A rank-one comparison for the transverse-field Ising model on a graph of five sites and five bonds

Each site has a spin ½ with Pauli matrices X, Y, Z, and a string is a product of these. Enclose the lowest eigenvalue E₀ of
  (a) H = 2Z₁Z₂ + 2Z₁Z₃ + Z₂Z₄ + Z₃Z₄ + 2Z₄Z₅ − 5X₁ − 6X₂ − 6X₃ − 5X₄ − 5X₅
  (b) H = −2Z₁Z₂ − 2Z₁Z₃ − 2Z₂Z₄ − 2Z₃Z₄ − Z₄Z₅ − 4X₁ − 3X₂ − 3X₃ − 4X₄ − 4X₅
  (c) H = −2Z₁Z₂ − 2Z₁Z₃ − 2Z₂Z₄ − 2Z₃Z₄ − 2Z₄Z₅ − 3X₁ − 3X₂ − 3X₃ − 4X₄ − 4X₅

Bounds, including intermediate ones, are rounded outwards (lower ones down, upper ones up). Percentages come from the rounded numbers as printed.

(a) Write H = T + V, with T the field. Flipping all spins changes neither. In the Z basis and in binary order from all up, with the first spin kept up, V = 8, 4, 0, 4, 2, −2, −2, 2, 2, −2, −2, 2, −4, −8, −4, 0. Adding the two minima gives E₀ ≥ −27 − 8 = −35.

By Perron–Frobenius the ground state is even under that flip, and an even excitation of T's ground state φ reverses at least two X's. In the even sector, T's lowest level is −27 and its next is Δ = 2(5 + 5) = 20 higher, so there T ≥ −7 − 20|φ⟩⟨φ|. With D = V + 20.73, this gives H + 27.73 ≥ D − Δ|φ⟩⟨φ|. As D is positive, the right side is nonnegative just when ⟨φ|D⁻¹|φ⟩ ≤ 1/Δ, and φ weights all configurations equally. Counting equal values of V together, 16⟨φ|D⁻¹|φ⟩ is
  1/12.73 + 2/16.73 + 4/18.73 + 2/20.73 + 4/22.73 + 2/24.73 + 1/28.73 ≤ 0.7998 ≤ 16/20,
which proves E₀ ≥ −27.73.

For an upper bound, take these blocks side by side (unnormalized, with Z = 1 on ↑):
  4|↑↑↑⟩ + 5|↑↑↓⟩ + 5|↑↓↑⟩ + 6|↑↓↓⟩ + 6|↓↑↑⟩ + 5|↓↑↓⟩ + 5|↓↓↑⟩ + 4|↓↓↓⟩ on sites 1, 2 and 3, with ⟨X₁⟩ = 49/51, ⟨X₂⟩ = ⟨X₃⟩ = 50/51, ⟨Z₂⟩ = ⟨Z₃⟩ = 0, ⟨Z₁Z₂⟩ = ⟨Z₁Z₃⟩ = −10/51
  4|↑↑⟩ + 5|↑↓⟩ + 5|↓↑⟩ + 4|↓↓⟩ on sites 4 and 5, with ⟨X₄⟩ = ⟨X₅⟩ = 40/41, ⟨Z₄⟩ = 0, ⟨Z₄Z₅⟩ = −9/41
A term's mean is the product of its parts' means in the blocks. This gives ⟨H⟩ = 2·(−10/51) + 2·(−10/51) + 2·(−9/41) − 5·(49/51) − 6·(50/51) − 6·(50/51) − 5·(40/41) − 5·(40/41) ≤ −27.5480.

Hence −27.73 ≤ E₀ ≤ −27.5480, a gap of 33% of the trial energy's depth below the lowest level of the field alone (at −27). Numerically (uncertified) E₀ ≈ −27.6630, so the upper bound has 63% of the slack.

(b) Now V = −9, −7, 1, −1, −1, 1, 1, −1, −1, 1, 1, −1, 7, 9, 1, −1. Adding the two minima gives E₀ ≥ −18 − 9 = −27.

In the even sector, T's lowest level is −18 and its next is Δ = 2(3 + 3) = 12 higher, so there T ≥ −6 − 12|φ⟩⟨φ|. With D = V + 13.72, this gives H + 19.72 ≥ D − Δ|φ⟩⟨φ|. Then 16⟨φ|D⁻¹|φ⟩ is
  1/4.72 + 1/6.72 + 6/12.72 + 6/14.72 + 1/20.72 + 1/22.72 ≤ 1.3323 ≤ 16/12,
which proves E₀ ≥ −19.72.

For an upper bound, start from the state with X₁ = X₂ = X₃ = X₄ = X₅ = 1. With c = cos θ and s = sin θ, U = exp(iθG/2) has U†PU = cP + i·sPG if P anticommutes with G. Apply U in turn for
  G = Y₁Z₃, c₁ = 24/25, s₁ = 7/25
  G = Z₁Y₂, c₂ = 24/25, s₂ = 7/25
  G = Z₂Y₄, c₃ = 24/25, s₃ = 7/25
  G = Y₃Z₄, c₄ = 24/25, s₄ = 7/25
Only products of the fixed strings have nonzero means in the starting state, so ⟨Z₁Z₂⟩ = s₂ = 7/25, ⟨Z₁Z₃⟩ = s₁c₄ + c₁s₂s₃s₄ = 113232/390625, ⟨Z₂Z₄⟩ = s₃ = 7/25, ⟨Z₃Z₄⟩ = s₁s₂s₃c₄ + c₁s₄ = 113232/390625, ⟨Z₄Z₅⟩ = 0, ⟨X₁⟩ = c₁c₂ = 576/625, ⟨X₂⟩ = c₂c₃ = 576/625, ⟨X₃⟩ = c₁c₄ − s₁s₂s₃s₄ = 357599/390625, ⟨X₄⟩ = c₃c₄ = 576/625, ⟨X₅⟩ = 1. This gives ⟨H⟩ = −2·(7/25) − 2·(113232/390625) − 2·(7/25) − 2·(113232/390625) − 4·(576/625) − 3·(576/625) − 3·(357599/390625) − 4·(576/625) − 4 ≤ −19.1634.

Hence −19.72 ≤ E₀ ≤ −19.1634, a gap of 48% of the trial energy's depth below the lowest level of the field alone (at −18). Numerically E₀ ≈ −19.3402, so the lower bound has 68% of the slack.

(c) Now V = −10, −6, 2, −2, −2, 2, 2, −2, −2, 2, 2, −2, 6, 10, 2, −2. Adding the two minima gives E₀ ≥ −17 − 10 = −27.

In the even sector, T's lowest level is −17 and its next is Δ = 2(3 + 3) = 12 higher, so there T ≥ −5 − 12|φ⟩⟨φ|. With D = V + 14.06, this gives H + 19.06 ≥ D − Δ|φ⟩⟨φ|. Then 16⟨φ|D⁻¹|φ⟩ is
  1/4.06 + 1/8.06 + 6/12.06 + 6/16.06 + 1/20.06 + 1/24.06 ≤ 1.3329 ≤ 16/12,
which proves E₀ ≥ −19.06.

For an upper bound, start from the state with X₁ = X₂ = X₃ = X₄ = X₅ = 1. Apply U in turn for
  G = Y₁Z₃, c₁ = 24/25, s₁ = 7/25
  G = Z₁Y₂, c₂ = 24/25, s₂ = 7/25
  G = Z₂Y₄, c₃ = 24/25, s₃ = 7/25
  G = Y₃Z₄, c₄ = 24/25, s₄ = 7/25
Then ⟨Z₁Z₂⟩ = s₂ = 7/25, ⟨Z₁Z₃⟩ = s₁c₄ + c₁s₂s₃s₄ = 113232/390625, ⟨Z₂Z₄⟩ = s₃ = 7/25, ⟨Z₃Z₄⟩ = s₁s₂s₃c₄ + c₁s₄ = 113232/390625, ⟨Z₄Z₅⟩ = 0, ⟨X₁⟩ = c₁c₂ = 576/625, ⟨X₂⟩ = c₂c₃ = 576/625, ⟨X₃⟩ = c₁c₄ − s₁s₂s₃s₄ = 357599/390625, ⟨X₄⟩ = c₃c₄ = 576/625, ⟨X₅⟩ = 1. This gives ⟨H⟩ = −2·(7/25) − 2·(113232/390625) − 2·(7/25) − 2·(113232/390625) − 3·(576/625) − 3·(576/625) − 3·(357599/390625) − 4·(576/625) − 4 ≤ −18.2418.

Hence −19.06 ≤ E₀ ≤ −18.2418, a gap of 66% of the trial energy's depth below the lowest level of the field alone (at −17). Numerically E₀ ≈ −18.6678, so the upper bound has 52% of the slack.